Confining the equilibrium size of ¹Ag in two electrons on four charges 1/2 (trans chain)

Two electrons move in the continuum around fixed point charges: X(1), X(2), X(3) and X(4) form a chain with bonds R, bond angles of 120° and a dihedral angle of 180°. In atomic units Ĥ = h₁ + h₂ + 1/r₁₂ + C/R, with h = −∇²/2 − (1/2)/r_X(1) − (1/2)/r_X(2) − (1/2)/r_X(3) − (1/2)/r_X(4). Here C/R is the centres' exact repulsion, so C is 3·(1/4)/1 + 2·(1/4)/1.732 + (1/4)/2.646 ≈ 1.133. The point group is C2h, with X(1) at (1.00, 0.87, 0)R, X(2) at (0.50, 0, 0)R, X(3) at (−0.50, 0, 0)R and X(4) at (−1.00, −0.87, 0)R. E(R) is the lowest level in ¹Ag (totally symmetric). Where is its minimum, with the shape held fixed?

Bounds are rounded outwards (lower ones down, upper ones up), C is rounded down in the bound for small R, and each chord's constant term comes from its rounded slope. Gaps and percentages come from the printed numbers, and the gaps are rounded up.

At each size, h is replaced by certified lower bounds on its levels, and 1/r₁₂ by the smaller (Q r₁₂ Q)⁻¹ on a set Q of orbital pairs. That is Bazley's lower bound on E, and it also gives a ρ below the next level. A normalized ψ of K correlated Gaussians gives the upper bound λ, with residual r = (Ĥ − λ)ψ. For a shift c that makes Ĥ + c positive, (Ĥ − E)(Ĥ − ρ)/(Ĥ + c) ≥ 0. This weighted form of Temple's inequality puts E within the gap μ(ρ + c)/(ρ − λ) of λ, for a certified μ ≥ ⟨r|(Ĥ + c)⁻¹|r⟩, rounded up far enough to cover the rounding of λ. An uncertified scan with a small basis locates the well and guides the choice of sizes. At R = 1.64, where ρ = −0.304 and c = 1.76:

K | λ | weighted gap
8 | −0.5416 | 0.00632·1.456/0.2376 ≤ 0.0388
16 | −0.54381 | 0.00136·1.456/0.23981 ≤ 0.00826
32 | −0.54427 | 0.000278·1.456/0.24027 ≤ 0.00169
64 | −0.544360 | 3.48×10⁻⁵·1.456/0.240360 ≤ 0.000211
128 | −0.5443711 | 4.07×10⁻⁶·1.456/0.2403711 ≤ 0.0000247
256 | −0.54437237 | 4.86×10⁻⁷·1.456/0.24037237 ≤ 0.00000295

The well's lowest upper bound is U = −0.54437237, at R = 1.64. Other sizes, each with its own c, can do with fewer Gaussians where they lie well above that:

R | Bazley | ρ | K | λ | weighted gap | best lower bound L | seconds
0.75 | −0.3273 | 0.096 | 8 | −0.3054 | 0.00581·2.646/0.4014 ≤ 0.0383 | −0.3273 | 4.4
1.3 | −0.5422 | −0.242 | 32 | −0.52973 | 0.000219·1.697/0.28773 ≤ 0.00130 | −0.53103 | 5.7
1.54 | −0.5536 | −0.291 | 128 | −0.5434724 | 3.85×10⁻⁶·1.524/0.2524724 ≤ 0.0000233 | −0.5434957 | 17
1.61 | −0.5548 | −0.301 | 256 | −0.54431314 | 4.85×10⁻⁷·1.466/0.24331314 ≤ 0.00000293 | −0.54431607 | 57
1.627 | −0.5547 | −0.302 | 256 | −0.54436694 | 4.78×10⁻⁷·1.472/0.24236694 ≤ 0.00000291 | −0.54436985 | 65
1.64 | −0.5545 | −0.304 | 256 | −0.54437237 | 4.86×10⁻⁷·1.456/0.24037237 ≤ 0.00000295 | −0.54437532 | 67
1.645 | −0.5546 | −0.304 | 256 | −0.54436650 | 5.02×10⁻⁷·1.458/0.24036650 ≤ 0.00000305 | −0.54436955 | 67
1.665 | −0.5542 | −0.307 | 256 | −0.54430054 | 4.91×10⁻⁷·1.443/0.23730054 ≤ 0.00000299 | −0.54430353 | 61
1.75 | −0.5524 | −0.315 | 128 | −0.5433383 | 3.95×10⁻⁶·1.388/0.2283383 ≤ 0.0000241 | −0.5433624 | 18
2.1 | −0.5385 | −0.337 | 64 | −0.531798 | 3.90×10⁻⁵·1.234/0.194798 ≤ 0.000248 | −0.532046 | 8.1
4 | −0.4423 | −0.333 | 8 | −0.4366 | 0.00720·0.744/0.1036 ≤ 0.0518 | −0.4423 | 5.1
8.5 | −0.3324 | −0.306 | 8 | −0.3268 | 0.00652·0.701/0.0208 ≤ 0.2198 | −0.3324 | 5.1
18 | −0.2940 | −0.295 | 8 | −0.274 | no bound | −0.2940 | 14

Scaling lengths by R turns R²Ĥ into a kinetic energy plus R times a fixed potential, so R²E is concave and lies above its chords. Between sizes a and b, R²(E − U) is therefore at least its own chord less |U|(R − a)(b − R). Give each size with L > U the reach w = R√((L − U)/|U|), rounded down. By Cauchy–Schwarz, E stays above U between two sizes whose reaches add up to more than the step between them:

R | L − U | w | w + next w, against the step
0.75 | 0.21707237 | 0.473 | 0.676 > 0.55
1.3 | 0.01334237 | 0.203 | 0.2648 > 0.24
1.54 | 0.00087667 | 0.0618 | 0.0781 > 0.07
1.61 | 0.00005630 | 0.0163 | 0.0198 > 0.017
1.627 | 0.00000252 | 0.0035 | —
1.64 | −0.00000295 | no reach | —
1.645 | 0.00000282 | 0.00374 | 0.02244 > 0.02
1.665 | 0.00006884 | 0.0187 | 0.094 > 0.085
1.75 | 0.00100997 | 0.0753 | 0.3913 > 0.35
2.1 | 0.01232637 | 0.316 | 2.046 > 1.9
4 | 0.10207237 | 1.73 | 7.03 > 4.5
8.5 | 0.21197237 | 5.3 | 17.5 > 9.5
18 | 0.25037237 | 12.2 | —

For small R, uniting the centres and dropping the electrons' repulsion (1s², charge 2) gives E ≥ −4 + 1.1331/R, which is at least −0.23 up to R = 0.3. Its reach there is 0.227, and 0.7 > 0.45 joins it to R = 0.75. For large R, the lowest level of h is above −0.1970 at R = 18 and never falls on stretching (Lieb and Simon), so from there on E ≥ −0.3940 > U. Over all R, then, E is lowest between R = 1.627 and 1.645 (±0.55%). The chords there, rounded down to R²E ≥ 1.45437247 − 1.77958801R and 1.46349443 − 1.78515018R, keep E above −0.5443815 and −0.5443754, so that minimum is in [−0.5443815, −0.54437237]. The minimum is between 0.29437237 and 0.2943815 below separated centres with one 1s electron on a charge 1/2 and one 1s electron on another charge 1/2 (−1/8 − 1/8 = −0.25), a depth known to ±0.0016%. Other ways of breaking up, or of changing shape, may lie lower. Bazley's bounds alone first exceed U at R = 1.3 and 2.1, going outwards.